The anatomy of a DQG certificate for HBP⁻, (10e, 9o)

The model geometry is linear, with these bond lengths in Å: B–P 1.68; B–H 1.21. H is the Coulomb Hamiltonian of 10 electrons in the 9 natural orbitals of a ¹A₁ CASSCF/cc-pVDZ solution, with 6 inner orbitals (4 a₁, 1 b₁, 1 b₂) kept full. This finite model is defined by its integrals in double precision, and its lower bounds say nothing about the continuum.

Orbitals (C2v labels; main atomic weights):
1 (a₁): mainly s (σ); P 3s 76%, B 2s 9%
2 (a₁): σ(B–H); H 1s 51%, B 2p 32%
3 (a₁): σ(B–P); P 3p 65%, B 2s 20%
4 (b₁), 5 (b₂): π(B–P); P 3p 62%, B 2p 37%
6 (b₁), 7 (b₂): π*(B–P); B 2p 60%, P 3p 37%
8 (a₁): σ*(B–P, B–H); B 2s 49%, P 3p 25%
9 (a₁): σ*(B–P, B–H); B 2p 42%, H 1s 34%

The determinant Φ with occupations |222220000⟩ lies at −365.9705 hartree. E is H's lowest singlet eigenvalue, in millihartree (mEh) from there, and −E will be called the correlation energy. Which spin and symmetry blocks of the D, Q and G conditions carry the lower bound, and which squares hold its slack?

Energy bounds are rounded outwards (lower ones down, upper ones up). The gaps and percentages that follow come from the printed numbers, except the channels' shares in Φ and Ψ, which are rounded to add up to 100%.

⟨H⟩ is linear in the one- and two-electron density matrices (the moments), so its minimum under conditions that every state obeys is a lower bound, here certified in interval arithmetic. The minimizing moments are called the optimum. With annihilators a, occupations n = a†a and their total N, ⟨B†B⟩ ≥ 0 for any linear combination B of monomials aa (D), a†a† (Q) or a†a (G). For aaa (T1) or a†aa (T2), the three-electron terms cancel in ⟨B†B + BB†⟩ ≥ 0. T2′ is ⟨B†B + CC†⟩ ≥ 0, where C is of type a†aa and B adds single annihilators to it. The moments are spin-invariant, and obey the sum rules ⟨X(N − 10)⟩ = ⟨XS_z⟩ = 0 for X = 1 or a†a. So the 10 electrons form 15 singlet and 30 triplet pairs, and the 8 holes 10 and 18. The singlet operators are P(p,q) = (a_p↑a_q↓ + a_q↑a_p↓)/√2, P(p,p) = a_p↑a_p↓ and C(p,q) = (a†_p↑a_q↑ + a†_p↓a_q↓)/√2, and the triplets are represented by R(p,q) = a_p↑a_q↑ and M(p,q) = a†_p↑a_q↓. Each condition thus splits into a singlet and a triplet channel, which are matrices with a row for each operator.

Full CI (1,436 ¹A₁ functions) gives a state Ψ with the leading weights |222220000⟩ 0.910, |222111100⟩ 0.018, |222022000⟩ 0.015, |222200200⟩ 0.015, |221121010⟩ 0.0064, |221210110⟩ 0.0064 and occupations 1.993, 1.978, 1.968, 1.935, 1.935, 0.070, 0.070, 0.032, 0.018. Ψ proves E ≤ −97.971 and is numerically exact, so a lower bound's gap to that is its own slack. DQG gives E ≥ −114.82 in 0.6 s, a gap of 16.849 mEh, or 17% of the correlation energy.

The multipliers found write H − L = Σ w B†B, with L the bound and w ≥ 0 in mEh, up to the sum rules and the spin average. So in Φ the squares add up to −L = 114.82 mEh. These are the largest, with the leading terms of each normalized B (all such details are uncertified).
block | terms of B that annihilate Φ | its other terms | w | ⟨B†B⟩ in Φ | product
G singlet A₁ | 0.39 C(3,8) + 0.35 C(8,9) + 0.33 C(4,6) + … | 0.43 C(2,2) − 0.16 C(1,1) + 0.13 C(6,4) − 0.13 C(7,5) − 0.10 C(3,3) + … | 1096 | 0.043 | 47.1
G singlet A₁ | 0.41 C(2,9) + 0.38 C(3,9) + 0.37 C(8,9) + … | 0.36 C(2,2) − 0.17 C(3,3) − 0.08 C(1,1) − 0.08 C(6,4) + 0.08 C(7,5) + … | 626 | 0.024 | 15.0
G triplet A₁ | 0.78 M(2,9) + 0.53 M(2,8) − 0.14 M(9,9) + … | −0.08 M(9,2) − 0.06 M(8,2) + 0.04 M(6,4) − 0.04 M(7,5) + … | 653 | 0.014 | 9.14
Q singlet A₁ | 0.65 P†(1,1) + 0.53 P†(1,3) + 0.43 P†(3,3) + … | 0.08 P†(6,6) + 0.08 P†(7,7) + 0.04 P†(8,8) − 0.04 P†(8,9) + 0.02 P†(9,9) | 499 | 0.016 | 7.98
That is 69% of the sum.

In Ψ they add up to the gap, and the bound would be exact if every B annihilated Ψ. These are the largest there.
block | terms of B that annihilate Φ | its other terms | w | ⟨B†B⟩ in Ψ | product
G singlet A₁ | 0.39 C(3,8) + 0.35 C(8,9) + 0.33 C(4,6) + … | 0.43 C(2,2) − 0.16 C(1,1) + 0.13 C(6,4) − 0.13 C(7,5) − 0.10 C(3,3) + … | 1096 | 0.0013 | 1.42
G singlet A₁ | 0.41 C(2,9) + 0.38 C(3,9) + 0.37 C(8,9) + … | 0.36 C(2,2) − 0.17 C(3,3) − 0.08 C(1,1) − 0.08 C(6,4) + 0.08 C(7,5) + … | 626 | 0.0014 | 0.876
G singlet B₁ | 0.54 C(3,6) + 0.45 C(4,8) + 0.40 C(6,8) + … | −0.04 C(6,2) + 0.03 C(6,3) + 0.03 C(8,4) − 0.02 C(6,1) + 0.01 C(9,4) | 270 | 0.0032 | 0.864
G singlet B₂ | 0.54 C(3,7) − 0.45 C(5,8) + 0.40 C(7,8) + … | −0.04 C(7,2) + 0.03 C(7,3) − 0.03 C(8,5) − 0.02 C(7,1) − 0.01 C(9,5) | 270 | 0.0032 | 0.864
That is 24% of the sum.

Each channel's share of those two sums, over all its squares before rounding, and the bound without it:
channel | rows | in Φ | in Ψ | E ≥ without it | factor on the gap
D singlet | 45 | 6% | 5% | −117.95 | ×1.19
D triplet | 36 | < 1% | 1% | −114.85 | ×1.00
Q singlet | 45 | 13% | 16% | −128.7 | ×1.82
Q triplet | 36 | < 1% | 5% | −116.26 | ×1.09
G singlet | 81 | 65% | 50% | −566 | ×27.8
G triplet | 81 | 16% | 23% | −123.2 | ×1.50

Without the G singlet, the optimum violates G, for example on orbitals 4, 5 [π(B–P)] and 6, 7 [π*(B–P)]. Take B₁ = a†₇↑a₅↑, B₂ = a†₄↑a₆↑ and B₃ = a†₄↓a₆↓.
rounded mean of | Ψ | optimum
B₁†B₁ = n₅↑(1−n₇↑) = n₅↑ − n₅↑n₇↑ | 0.962 | 0.785
B₂†B₂ = (1−n₄↑)n₆↑ = n₆↑ − n₄↑n₆↑ | 0.030 | 0.149
B₃†B₃ = (1−n₄↓)n₆↓ = n₆↓ − n₄↓n₆↓ | 0.030 | 0.149
B₁†B₂ = a†₅↑a₇↑a†₄↑a₆↑ = a†₄↑a†₅↑a₇↑a₆↑ | 0.046 | 0.367
B₁†B₃ = a†₅↑a₇↑a†₄↓a₆↓ = a†₄↓a†₅↑a₇↑a₆↓ | 0.080 | 0.358
B₂†B₃ = a†₆↑a₄↑a†₄↓a₆↓ = −a†₄↓a†₆↑a₆↓a₄↑ | 0.011 | −0.002
For B = B₁ − B₂ − B₃, the last column gives ⟨B†B⟩ = 0.785 + 0.149 + 0.149 − 2×0.367 − 2×0.358 − 2×0.002 = −0.371, against 0.792 in Ψ.

Without the Q singlet, the optimum violates Q, for example on orbitals 1 [mainly s (σ)], 4 [π(B–P)] and 6 [π*(B–P)]. Take B₁ = a†₆↑a†₆↓, B₂ = a†₄↑a†₄↓ and B₃ = a†₁↑a†₁↓.
rounded mean of | Ψ | optimum
B₁†B₁ = (1−n₆↑)(1−n₆↓) = 1 − n₆↑ − n₆↓ + n₆↑n₆↓ | 0.950 | 0.941
B₂†B₂ = (1−n₄↑)(1−n₄↓) = 1 − n₄↑ − n₄↓ + n₄↑n₄↓ | 0.018 | 0.018
B₃†B₃ = (1−n₁↑)(1−n₁↓) = 1 − n₁↑ − n₁↓ + n₁↑n₁↓ | 0.001 | 0.006
B₁†B₂ = a₆↓a₆↑a†₄↑a†₄↓ = a†₄↑a†₄↓a₆↓a₆↑ | −0.125 | −0.149
B₁†B₃ = a₆↓a₆↑a†₁↑a†₁↓ = a†₁↑a†₁↓a₆↓a₆↑ | −0.020 | −0.064
B₂†B₃ = a₄↓a₄↑a†₁↑a†₁↓ = a†₁↑a†₁↓a₄↓a₄↑ | 0.003 | −0.008
For B = B₁ + 4B₂ + 3B₃, the last column gives ⟨B†B⟩ = 0.941 + 16×0.018 + 9×0.006 − 8×0.149 − 6×0.064 − 24×0.008 = −0.485, against 0.199 in Ψ.

Without the G triplet, the optimum violates G, for example on orbitals 3 [σ(B–P)] and 8, 9 [σ*(B–P, B–H)]. Take B₁ = a†₉↑a₈↓, B₂ = a†₃↑a₃↓ and B₃ = a†₈↑a₉↓.
rounded mean of | Ψ | optimum
B₁†B₁ = n₈↓(1−n₉↑) = n₈↓ − n₈↓n₉↑ | 0.0130 | 0.0094
B₂†B₂ = (1−n₃↑)n₃↓ = n₃↓ − n₃↑n₃↓ | 0.0092 | 0.0033
B₃†B₃ = (1−n₈↑)n₉↓ = n₉↓ − n₈↑n₉↓ | 0.0061 | 0.0028
B₁†B₂ = a†₈↓a₉↑a†₃↑a₃↓ = a†₃↑a†₈↓a₉↑a₃↓ | 0.0024 | 0.0041
B₁†B₃ = a†₈↓a₉↑a†₈↑a₉↓ = −a†₈↑a†₈↓a₉↓a₉↑ | −0.0033 | −0.0067
B₂†B₃ = a†₃↓a₃↑a†₈↑a₉↓ = a†₃↓a†₈↑a₉↓a₃↑ | 0.0024 | 0.0041
For B = B₁ − B₂ + B₃, the last column gives ⟨B†B⟩ = 0.0094 + 0.0033 + 0.0028 − 2×0.0041 − 2×0.0067 − 2×0.0041 = −0.0143, against 0.0121 in Ψ.

Without the D singlet, the optimum violates D, for example on orbitals 4 [π(B–P)] and 6, 7 [π*(B–P)]. Take B₁ = a₄↓a₄↑, B₂ = a₇↓a₇↑ and B₃ = a₆↓a₆↑.
rounded mean of | Ψ | optimum
B₁†B₁ = n₄↑n₄↓ | 0.9529 | 0.9475
B₂†B₂ = n₇↑n₇↓ | 0.0203 | 0.0220
B₃†B₃ = n₆↑n₆↓ | 0.0203 | 0.0220
B₁†B₂ = a†₄↑a†₄↓a₇↓a₇↑ | −0.0110 | −0.0045
B₁†B₃ = a†₄↑a†₄↓a₆↓a₆↑ | −0.1249 | −0.1374
B₂†B₃ = a†₇↑a†₇↓a₆↓a₆↑ | 0.0056 | −0.0146
For B = B₁ + 3B₂ + 5B₃, the last column gives ⟨B†B⟩ = 0.9475 + 9×0.0220 + 25×0.0220 − 6×0.0045 − 10×0.1374 − 30×0.0146 = −0.1435, against 0.4961 in Ψ.

Without the Q triplet, the optimum violates Q, for example on orbitals 4, 5 [π(B–P)] and 6, 7 [π*(B–P)]. Take B₁ = a†₄↑a†₆↑ and B₂ = a†₅↑a†₇↑.
rounded mean of | Ψ | optimum
B₁†B₁ = (1−n₄↑)(1−n₆↑) = 1 − n₄↑ − n₆↑ + n₄↑n₆↑ | 0.0026 | −0.0002
B₂†B₂ = (1−n₅↑)(1−n₇↑) = 1 − n₅↑ − n₇↑ + n₅↑n₇↑ | 0.0026 | −0.0002
B₁†B₂ = a₆↑a₄↑a†₅↑a†₇↑ = a†₅↑a†₇↑a₆↑a₄↑ | 0.0007 | 0.0014
The last column's −0.0002 for B₁ is already impossible, and the cross term makes it worse. For B = B₁ − B₂, ⟨B†B⟩ = −0.0002 − 0.0002 − 2×0.0014 = −0.0032, against 0.0038 in Ψ.

Dropping a single symmetry block of G gives these lower bounds, and factors on the gap.
symmetry | rows | singlet | triplet
A₁ | 33 | −565 (×27.7) | −122.8 (×1.47)
A₂ | 8 | −116.49 (×1.10) | −115.05 (×1.01)
B₁ | 20 | −120.3 (×1.33) | −114.93 (×1.01)
B₂ | 20 | −120.3 (×1.33) | −114.93 (×1.01)

Adding three-index channels to DQG, one at a time:
added | rows | E ≥ | gap closed | seconds
T1 doublet | 240 | −105.00 | 58% | 1.0
T1 quartet | 84 | −112.66 | 13% | 0.7
T2′ doublet | 738 | −98.724 | 96% | 5.1
T2′ quartet | 324 | −105.07 | 58% | 1.1
all four | 1386 | −98.724 | 96% | 7.4